Ground-space overlaps and the gap of a 4-state chain with a matrix-product ground state

On an infinite chain with the states |0⟩, |1⟩, |2⟩, |3⟩, Ω has amplitudes ⋯A(s₁)A(s₂)⋯, where
A(0) = [[2,0], [0,0]]
A(1) = [[1,0], [0,2]]
A(2) = [[0,3], [0,0]]
A(3) = [[0,3], [−2,0]]
In H = Σhᵢ, each h projects 2 adjacent sites on the kernel of their density matrix in Ω. Bound the bulk gap Δ.

All bounds are rounded outwards (lower ones down, upper ones up). Percentages come from the printed bounds.

The entries of A(s₁)A(s₂) give the 2-site states that occur in Ω:
(1,1): 4|00⟩ + 2|01⟩ + 2|10⟩ + |11⟩ − 6|23⟩ − 6|33⟩
(1,2): 6|02⟩ + 6|03⟩ + 3|12⟩ + 3|13⟩ + 6|21⟩ + 6|31⟩
(2,1): −4|13⟩ − 4|30⟩ − 2|31⟩
(2,2): 4|11⟩ − 6|32⟩ − 6|33⟩
They span 4 of 16 dimensions. Products of length 1 span all 2×2 matrices and 2 sites have exactly 4 zero-energy states. So on any longer stretch those differ only by their end indices, and Ω is the infinite chain's only one.

Lower bounds. Let εₘ be the least nonzero level of m consecutive terms with open ends. Terms more than 1 apart commute, so their products are ≥ 0, and ‖h‖ ≤ 1. Squaring the block and adding its translates, as Knabe did, then gives Δ ≥ (mεₘ − 1)/(m − 1). Gosset and Mozgunov's weights j(m + 1 − j) on the terms give (25/21)(ε₄ − 1/5) at m = 4. A semidefinite program also finds a γ for which H² − γH splits into positive m-term pieces and positive distant products, so Δ ≥ γ.
m | largest matrix | εₘ ≥ | Knabe | Gosset–Mozgunov | unknowns in the program | γ | seconds
2 | 31 | 0.5365 | 0.073 | 0.073 | 32 | 0.1012 | 0.05
3 | 127 | 0.3636 | 0.0454 | 0.0883 | 872 | 0.1049 | 1
4 | 511 | 0.2746 | 0.0328 | 0.0888 | – | not run | 0.4

The transfer map E(X) = ΣA(s)XA(s)ᵀ is [[5,18], [4,4]] on X₁₁,X₂₂ and [[2,−6], [−6,2]] on X₁₂,X₂₁. From (x + 4)²(x − 8)(x − 13) = 0 its top eigenvalue is λ = 13, with left eigenvector L = diag(1, 2) and right R = diag(9, 4). The next in modulus is 8, so the correlation length is 2.06.

Inner products of n-site ground states are entries of Eⁿ, here block by block:
E²: [[97,162], [36,88]]; [[40,−24], [−24,40]]
E³: [[1133,2394], [532,1000]]; [[224,−288], [−288,224]]
E⁴: [[15241,29970], [6660,13576]]; [[2176,−1920], [−1920,2176]]
They fix δ = ‖G_XY G_YZ − G_XYZ‖, where G projects on the zero-energy states of adjacent stretches X, Y, Z. Following Fannes, Nachtergaele and Werner, cover the chain by blocks XY of m terms, s = |X| = |Z| sites apart. Each is at least εₘ(1 − G), and those projectors add up to an operator with gap at least 1 − 2δ. Averaging over the s placements gives Δ ≥ (s/m)εₘ(1 − 2δ):
2+1+2 sites: δ ≤ 0.564, no bound
2+2+2 sites: δ ≤ 0.333, Δ ≥ (2/3)·0.3636·0.334 ≥ 0.0809
3+2+3 sites: δ ≤ 0.362, Δ ≥ (3/4)·0.2746·0.276 ≥ 0.0568
Nachtergaele's martingale method instead sorts an excitation by the leftmost site Z at which it leaves the ground space. If YZ has n sites and m terms, X is infinite and δ√n < 1, then Δ ≥ εₘ(1 − δ√n)²/m:
∞+2+1 sites: δ ≤ 0.308, δ√3 ≤ 0.534, Δ ≥ 0.5365·0.466²/2 ≥ 0.0582
∞+3+1 sites: δ ≤ 0.187, δ√4 ≤ 0.374, Δ ≥ 0.3636·0.626²/3 ≥ 0.0474
∞+4+1 sites: δ ≤ 0.114, δ√5 ≤ 0.255, Δ ≥ 0.2746·0.745²/4 ≥ 0.0381

One site has density matrix [[36,18,0,0], [18,41,0,0], [0,0,36,36], [0,0,36,108]]/221. A single mode Σₓe^(ikx)(Oₓ − ⟨O⟩)Ω is orthogonal to Ω, so Δ is at most its energy f/S, where f and S are the Fourier sums over all x of ⟨O₀†HOₓ⟩ and of the connected Cₓ = ⟨O₀†Oₓ⟩. Cₓ and S come from unrounded values. The 9 best distinct bounds from the |s⟩⟨t|, with k the best multiple of π/2 or π/3 for each O:
O | ⟨O⟩ | C₀, C₁, C₂ | f | k | S | Δ ≤
|0⟩⟨3| | 0 | 108/221, 0, 0.0347 | 0.6903 + 0.03051 cos k | 0 | 0.6267 | 1.16
|1⟩⟨2| | 0 | 36/221, 72/2873, 0.00386 | 0.236 + 0.0427 cos k | 0 | 0.247 | 1.13
|1⟩⟨3| | 0 | 108/221, 216/2873, 0.0511 | 0.7082 + 0.006464 cos k | 0 | 0.8988 | 0.796
|2⟩⟨1| | 0 | 41/221, 72/2873, 0.00386 | 0.262 + 0.0665 cos k | 0 | 0.270 | 1.22
|2⟩⟨2| | 36/221 | 0.136, −0.0265, 0.00816 | 0.192 − 0.0309 cos k | π | 36/169 | 1.05
|2⟩⟨3| | 36/221 | 0.462, −0.0265, 0.00816 | 0.729 + 0.0452 cos k | π | 0.539 | 1.27
|3⟩⟨0| | 0 | 36/221, 0, 0.0347 | 0.1355 − 0.02643 cos k | 0 | 0.3009 | 0.363
|3⟩⟨1| | 0 | 41/221, 216/2873, 0.0511 | 0.162 + 0.0242 cos k | 0 | 0.596 | 0.313
|3⟩⟨2| | 36/221 | 0.136, −0.0265, 0.00816 | 0.178 − 0.0309 cos k | π | 36/169 | 0.981
Optimizing a plane wave of one tensor that replaces the A's on 1, 2, 3, 4 sites (12, 48, 192, 768 parameters, 5 s) gives Δ ≤ 0.1066, 0.1066, 0.1066, 0.1066 at k = 0.

So 0.1049 ≤ Δ ≤ 0.1066, a width of 1.6% of the upper bound. Overlapping blocks reach 76% of the upper bound, and the martingale method 55%.